Inner projections for two charged anyons with statistics parameter 3/4 in a trap

Two anyons in a plane gain the phase exp(iπα), α = 3/4, on exchange, and their wavefunction vanishes at contact. They have H = ½(p₁² + p₂² + r₁² + r₂²) + V in oscillator units, with V = 5/r at distance r. E is the second level with relative angular momentum α and an unexcited centre of mass.

Bounds are rounded outwards (lower ones down, upper ones up). Gaps come from the printed numbers.

Write the state as f(r) times the free r^(3/4) exp(−r²/4). On f, H = 11/4 + K + V, and means ⟨…⟩ have the weight r^(5/2) exp(−r²/2). Here Krᵏ = k rᵏ − k(k + 3/2) rᵏ⁻², so Kr = −(5/2)/r + r, Kr² = −7 + 2r² and Kr³ = −(27/2)r + 3r³. Its levels are 0, 2, 4, 6, 8, … ⟨Krᵏ⟩ = 0 and ⟨r⟩ = μ = √2 Γ(9/4)/Γ(7/4) ≈ 1.743416 give ⟨r⁻¹⟩ = (2/5)μ, ⟨r²⟩ = 7/2, ⟨r³⟩ = (9/2)μ, ⟨r⁴⟩ = 77/4, ⟨r⁵⟩ = (117/4)μ, ⟨r⁶⟩ = 1155/8 and ⟨r⁷⟩ = (1989/8)μ.

Schwarz's inequality gives V ≥ |g⟩⟨g|/⟨g²/V⟩ for any g. Choosing g = (K − ε)f makes this weaker repulsion solvable: it lifts as many of K's levels above ε as the quadratic form G = ⟨fg⟩ + ⟨g²/V⟩ has negative directions. Try f = 1 − (2/7)r², with Kf = 2 − (4/7)r² and 1/V = r/5:
⟨f²⟩ = ⟨1 − (4/7)r² + (4/49)r⁴⟩ = 1 − 2 + 11/7 = 4/7
⟨rf²⟩ = ⟨r − (4/7)r³ + (4/49)r⁵⟩ = μ − (18/7)μ + (117/49)μ = (40/49)μ.
So G ≈ 0.28464(ε − 2)² − 0.57143(ε − 2), negative from 2.000 to 4.008. K's next level is 4, so this proves only E − 11/4 ≥ 4.

At ε = 4.516, two of three levels must be lifted:
f = 1 + 1.1r − 1.53r² + 0.333r³
g = −2.75/r + 6.194 − 8.3631r + 3.84948r² − 0.504828r³
⟨fg⟩ ≈ −0.5757
⟨g²/V⟩ ≈ 0.3912;
f = 1 − 2.69r + 8.94r² − 3.11r³
g = 6.725/r − 67.096 + 51.44304r − 22.49304r² + 4.71476r³
⟨fg⟩ ≈ ⟨6.725/r − 85.18625 + 292.05278r − 781.62781r² + 733.79038r³ − 373.75834r⁴ + 112.10331r⁵ − 14.662904r⁶⟩ ≈ −145.271
⟨g²/V⟩ ≈ ⟨9.045125/r − 180.48824 + 1038.7564r − 1441.1552r² + 1145.6372r³ − 589.38076r⁴ + 198.204r⁵ − 42.419714r⁶ + 4.4457924r⁷⟩ ≈ 145.241.
G ≈ [[−0.1845, −1.67×10⁻⁵], [−1.67×10⁻⁵, −0.030]] is negative definite, so E − 11/4 ≥ 4.516. Bazley's projection on 2, 3, 4, 8 and 16 of K's eigenfunctions gives 4.000, 4.5253, 4.5258, 4.5292 and 4.5310.

Building f from the first n of 1, r, r², …, with Rayleigh–Ritz in the same, encloses E − 11/4. Gaps are relative to V's shift of this level, about 2.53.
n | lower | upper | gap | time
3 | 3.99 | 4.79 | 32% | 10 ms
4 | 4.516 | 4.543 | 1.1% | 10 ms
6 | 4.53225589 | 4.53225606 | 6.7×10⁻⁶% | 20 ms
8 | 4.53225601870 | 4.53225601875 | 2.0×10⁻⁹% | 20 ms
So 7.28225601870 ≤ E ≤ 7.28225601875.